Where are the electrons of Th¹⁶⁺?

The thorium ion Th¹⁶⁺ has 74 electrons and a fixed nucleus, with H = Σᵢ(−½∇ᵢ² − 90/rᵢ) + W (continuum, nonrelativistic, atomic units), where W sums 1/rᵢⱼ over 2701 pairs. Let n count the electrons within R of the nucleus. Bound ⟨n⟩ in an exact ground state, of energy E, for R = 0.022, 0.076, 0.2, 0.59 and 1.2 bohr.

Bounds are rounded outwards (lower ones down, upper ones up). The gap and percentages come from the printed numbers.

The Hartree–Fock determinant [Xe] 4f¹⁴ 5d⁶ ⁵D gives E ≤ −24281. So for any number t, a lower bound L on H + tn gives, in the ground state, t⟨n⟩ ≥ L − E ≥ L + 24281. Smearing the 74 electrons to Gaussians of width s lowers their repulsion, and their difference from a screening charge (charges q shaped like exp(−r²/a²)) has a positive Coulomb energy. Dropping that square gives Onsager's inequality W ≥ Σᵢu(rᵢ) − D, with u(r) = maxₛ[Σq erf(r/√(a² + s²))/r − 1/(√(2π)s)] and D = ΣΣqq′/√(π(a² + a′²)). That leaves independent electrons, whose lowest levels we add up. At t = 0, (q, a) = (3.4, 0.022), (13.7, 0.081), (32, 0.24), (24.6, 0.59) gives D ≤ 8526.91 (the unrounded sum of self-energies near 210, 924, 1702, 409 and cross terms near 626, 509, 160, 1953, 639, 1395). At a few radii, with one term for each Gaussian and the smeared electron's self-energy last, adding the terms as rounded:

r | best s | u(r) | screened charge 90 − ru
0.01 | 0.012 | 145 + 188 + 150 + 47 − 33 = 497 | 85.0
0.03 | 0.017 | 99 + 179 + 149 + 47 − 23 = 451 | 76.5
0.1 | 0.036 | 34.0 + 121.8 + 140.8 + 46.5 − 11.1 = 332.0 | 56.8
0.3 | 0.084 | 11.3 + 45.7 + 96.5 + 42.9 − 4.7 = 191.7 | 32.5
1 | 0.33 | 3.40 + 13.70 + 31.98 + 23.70 − 1.21 = 71.57 | 18.4

Lower bounds on the filled levels of −½∇² − 90/r + u are 1s² −3568.48, 2s² −631.13, 2p⁶ −612.47, 3s² −168.37, 3p⁶ −158.86, 3d¹⁰ −140.61, 4s² −51.38, 4p⁶ −46.92, 4d¹⁰ −38.48, 4f¹⁴ −26.78, 5s² −19.58, 5p⁶ −17.77, 5d⁶ −14.50, so E ≥ −16146.82 − 8526.91 ≥ −24674. That gap, 393 or 1.6% of the upper bound's size, gets divided by t, so t can't be small, while a large t distorts the atom.

The term tn is a barrier of radius R for t > 0, which bounds the count from below, and a well for t < 0, which bounds it from above. The screening is refitted each time. The table has the best t tried from a round series, and, if that gives information, a smaller and a larger one.

R | t | L | count
0.022 | 1000 | −22813 | ≥ 1.4
0.022 | 2000 | −21189 | ≥ 1.5
0.022 | 5000 | −18175 | ≥ 1.2
0.022 | −700 | −26122 | ≤ 2.7
0.022 | −1500 | −27945 | ≤ 2.5
0.022 | −3000 | −32029 | ≤ 2.6
0.076 | 150 | −23231 | ≥ 7.0
0.076 | 300 | −21915 | ≥ 7.8
0.076 | 700 | −19185 | ≥ 7.2
0.076 | −150 | −26257 | ≤ 13.2
0.076 | −300 | −28002 | ≤ 12.5
0.076 | −700 | −33603 | ≤ 13.4
0.2 | 70 | −22809 | ≥ 21.0
0.2 | 150 | −20960 | ≥ 22.1
0.2 | 300 | −18622 | ≥ 18.8
0.2 | −50 | −26142 | ≤ 37.3
0.2 | −100 | −27764 | ≤ 34.9
0.2 | −200 | −31514 | ≤ 36.2
0.59 | 20 | −23500 | ≥ 39.0
0.59 | 50 | −22010 | ≥ 45.4
0.59 | 100 | −20254 | ≥ 40.2
0.59 | −50 | −27945 | ≤ 73.3
0.59 | −100 | −31527 | ≤ 72.5
0.59 | −200 | −38864 | ≤ 73.0
1.2 | 20 | −23317 | ≥ 48.2
1.2 | 50 | −21630 | ≥ 53.0
1.2 | 100 | −19561 | ≥ 47.2
1.2 | −700 | −76458 | ≤ 74.6 (no information)

For the barrier of height 2000 and radius 0.022, (q, a) = (3.1, 0.026), (14.3, 0.085), (33.2, 0.25), (23.2, 0.61) gives D ≤ 8330.82 and, per electron, the lower bounds 1s² −2259.40, 2p⁶ −560.62, 2s² −516.89, 3p⁶ −146.15, 3s² −143.78, 3d¹⁰ −143.12, 4s² −44.84, 4p⁶ −43.49, 4d¹⁰ −39.01, 4f¹⁴ −27.23, 5s² −17.74, 5p⁶ −16.83, 5d⁶ −14.61, so H + tn ≥ −12858.02 − 8330.82 ≥ −21189. Hence ⟨n⟩ ≥ (−21189 + 24281)/2000 ≥ 1.5.

For the well of depth 1500 and radius 0.022, (q, a) = (4.1, 0.021), (13.5, 0.08), (31.7, 0.24), (24.5, 0.58) gives D ≤ 8812.97 and, per electron, the lower bounds 1s² −4726.16, 2p⁶ −691.68, 2s² −683.38, 3s² −178.29, 3p⁶ −176.26, 3d¹⁰ −136.95, 4s² −53.49, 4p⁶ −50.97, 4d¹⁰ −37.15, 4f¹⁴ −25.55, 5s² −20.03, 5p⁶ −18.70, 5d⁶ −14.07, so H + tn ≥ −19131.48 − 8812.97 ≥ −27945. Hence ⟨n⟩ ≤ (−27945 + 24281)/(−1500) ≤ 2.5.

Taking the best rows, and that the count lies between 0 and 74:

R | subshells with ⟨r⟩ < R | determinant's count | certified count | enclosed charge 90 − ⟨n⟩
0.022 | 1s | 2.0 | 1.5 to 2.5 | 87.5 to 88.5
0.076 | 1s 2s 2p | 10.0 | 7.8 to 12.5 | 77.5 to 82.2
0.2 | 1s 2s 2p 3s 3p 3d | 27.7 | 22.1 to 34.9 | 55.1 to 67.9
0.59 | 1s 2s 2p 3s 3p 3d 4s 4p 4d 4f | 60.1 | 45.4 to 72.5 | 17.5 to 44.6
1.2 | 1s 2s 2p 3s 3p 3d 4s 4p 4d 4f 5s 5p 5d | 72.9 | 53.0 to 74.0 | 16.0 to 37.0

The intervals span 50%, 47%, 46%, 45% and 29% of the determinant's counts. On average at most 21.0 electrons lie beyond 1.2 bohr.